Ising asymmetric ladder, with J₁, J₂, J₃, J₄, J₅, J₆ and h

Each cell of an infinite asymmetric ladder has spins a and b, each ±1. A prime marks a spin of the previous cell. The energy is the sum over cells of w = J₁ab + J₂aa′ + J₃bb′ + J₄ab′ + J₅ba′ + J₆aba′b′ − h(a + b). Bound the least energy per cell, E₀, over all sequences, for (J₁, J₂, J₃, J₄, J₅, J₆, h) = (6, 5, 3, −3, 4, −1, 15), (4, 2, 1, 2, −1, 4, 1) and (2, 3, 1, 1, 2, −2, 6).

Write a cell (a, b) as U = ++, X = +−, Y = −+ or D = −−. A sequence is a walk v → v′ on 4 states, the last cell, and w(x) is the cost of appending x. For any function u, u(v′) − u(v) telescopes, so E₀ ≥ min [w + u(v′) − u(v)] over all steps. Any cycle's mean cost is an upper bound, and the best u reaches the minimum mean cycle.

For (6, 5, 3, −3, 4, −1, 15), no step is cheaper than appending U to D, so E₀ ≥ 6 − 5 − 3 + 3 − 4 − 1 − 30 = −34. Let fₖ(v) = min [w + fₖ₋₁(v′)], with f₀ = 0, be the least cost of k steps from v.

v | w(U) | w(X) | w(Y) | w(D) | f₁ | f₂ | f₃ | f₄
U | −16 | −10 | 0 | 26 | −16 | −32 | −56 | −72
X | −14 | 0 | −14 | 28 | −14 | −46 | −62 | −78
Y | −32 | −14 | 0 | 46 | −32 | −48 | −64 | −88
D | −34 | 0 | −10 | 44 | −34 | −50 | −66 | −90

Cutting the walk into free pieces of k steps gives E₀ ≥ min fₖ/k = −34, −25, −22, −45/2. Karp's algorithm finds the cycle (UXY), which gives E₀ ≤ −56/3, leaving gaps of 24%, 10%, 5.3%, 6.1%. Gaps are relative to the full range of the energy per cell, from the minimum to the maximum mean cycle, 188/3. Take u = min [fₖ + (56/3)k] over k = 0 to 4. Then no excess Δ = w + u(v′) − u(v) + 56/3 is negative:

v | u | Δ(U) | Δ(X) | Δ(Y) | Δ(D)
U | 0 | 8/3 | 0 | 16/3 | 88/3
X | −26/3 | 40/3 | 56/3 | 0 | 40
Y | −40/3 | 0 | 28/3 | 56/3 | 188/3
D | −46/3 | 0 | 76/3 | 32/3 | 188/3

Δ vanishes along Y → U → X → Y, which repeats (UXY), so E₀ = (3J₄ − J₁ − J₂ − J₃ − J₅ − J₆ − 2h)/3 = −56/3. No other cycle ties. A cheapest fault, …(UXY) UUXY (UXY)…, pays 8/3 on U → U. Now vary h ≥ 0 alone. As E₀ is concave, certificates at the crossings and limits (not shown) prove the whole table.

a ground state | E₀ | range
(XY) | −14 | 0 ≤ h ≤ 8
(UXY) | (−26 − 2h)/3 | 8 ≤ h ≤ 17
(U) | 14 − 2h | h ≥ 17

For (4, 2, 1, 2, −1, 4, 1), no step is cheaper than appending Y to U, so E₀ ≥ −4 − 2 + 1 − 2 − 1 − 4 = −12.

v | w(U) | w(X) | w(Y) | w(D) | f₁ | f₂ | f₃ | f₄
U | 10 | −4 | −12 | 6 | −12 | −14 | −24 | −30
X | −4 | 2 | −2 | 4 | −4 | −16 | −18 | −28
Y | 0 | −2 | 2 | 0 | −2 | −12 | −18 | −28
D | 2 | −12 | −4 | 14 | −12 | −16 | −28 | −30

So E₀ ≥ min fₖ/k = −12, −8, −28/3, −15/2. Karp's algorithm finds the cycle (UYDX), which gives E₀ ≤ −7, leaving gaps of 24%, 4.8%, 11%, 2.4%. Gaps are relative to the full range, 21. Take u = min [fₖ + 7k] over k = 0 to 4. Then no excess Δ = w + u(v′) − u(v) + 7 is negative:

v | u | Δ(U) | Δ(X) | Δ(Y) | Δ(D)
U | −5 | 17 | 6 | 0 | 11
X | −2 | 0 | 9 | 7 | 6
Y | 0 | 2 | 3 | 9 | 0
D | −7 | 11 | 0 | 10 | 21

Δ vanishes along X → U → Y → D → X, which repeats (UYDX), so E₀ = J₅ − J₄ − J₆ = −7. No other cycle ties. A cheapest fault, …(UYDX) UYUYDX (UYDX)…, pays 2 on Y → U. Now vary h ≥ 0 alone.

a ground state | E₀ | range
(UYDX) | −7 | 0 ≤ h ≤ 2
(UY) | −5 − h | 2 ≤ h ≤ 17
(U) | 12 − 2h | h ≥ 17

For (2, 3, 1, 1, 2, −2, 6), no step is cheaper than appending U to D, so E₀ ≥ 2 − 3 − 1 − 1 − 2 − 2 − 12 = −19.

v | w(U) | w(X) | w(Y) | w(D) | f₁ | f₂ | f₃ | f₄
U | −5 | 1 | −1 | 5 | −5 | −14 | −19 | −28
X | −5 | −3 | −5 | 13 | −5 | −16 | −21 | −30
Y | −11 | −5 | −3 | 19 | −11 | −16 | −25 | −30
D | −19 | −1 | 1 | 19 | −19 | −24 | −33 | −38

So E₀ ≥ min fₖ/k = −19, −12, −11, −19/2. Karp's algorithm finds the cycle (UD), which gives E₀ ≤ −7, leaving gaps of 46%, 19%, 15%, 9.6%. Gaps are relative to the full range, 26. Take u = min [fₖ + 7k] over k = 0 to 4. Then no excess Δ = w + u(v′) − u(v) + 7 is negative:

v | u | Δ(U) | Δ(X) | Δ(Y) | Δ(D)
U | 0 | 2 | 6 | 2 | 0
X | −2 | 4 | 4 | 0 | 10
Y | −4 | 0 | 4 | 4 | 18
D | −12 | 0 | 16 | 16 | 26

Δ vanishes along D → U → D, which repeats (UD), so E₀ = J₁ − J₂ − J₃ − J₄ − J₅ + J₆ = −7. No other cycle ties. A cheapest fault, …(UD) UUD (UD)…, pays 2 on U → U. Now vary h ≥ 0 alone.

a ground state | E₀ | range
(UD) | −7 | 0 ≤ h ≤ 7
(U) | 7 − 2h | h ≥ 7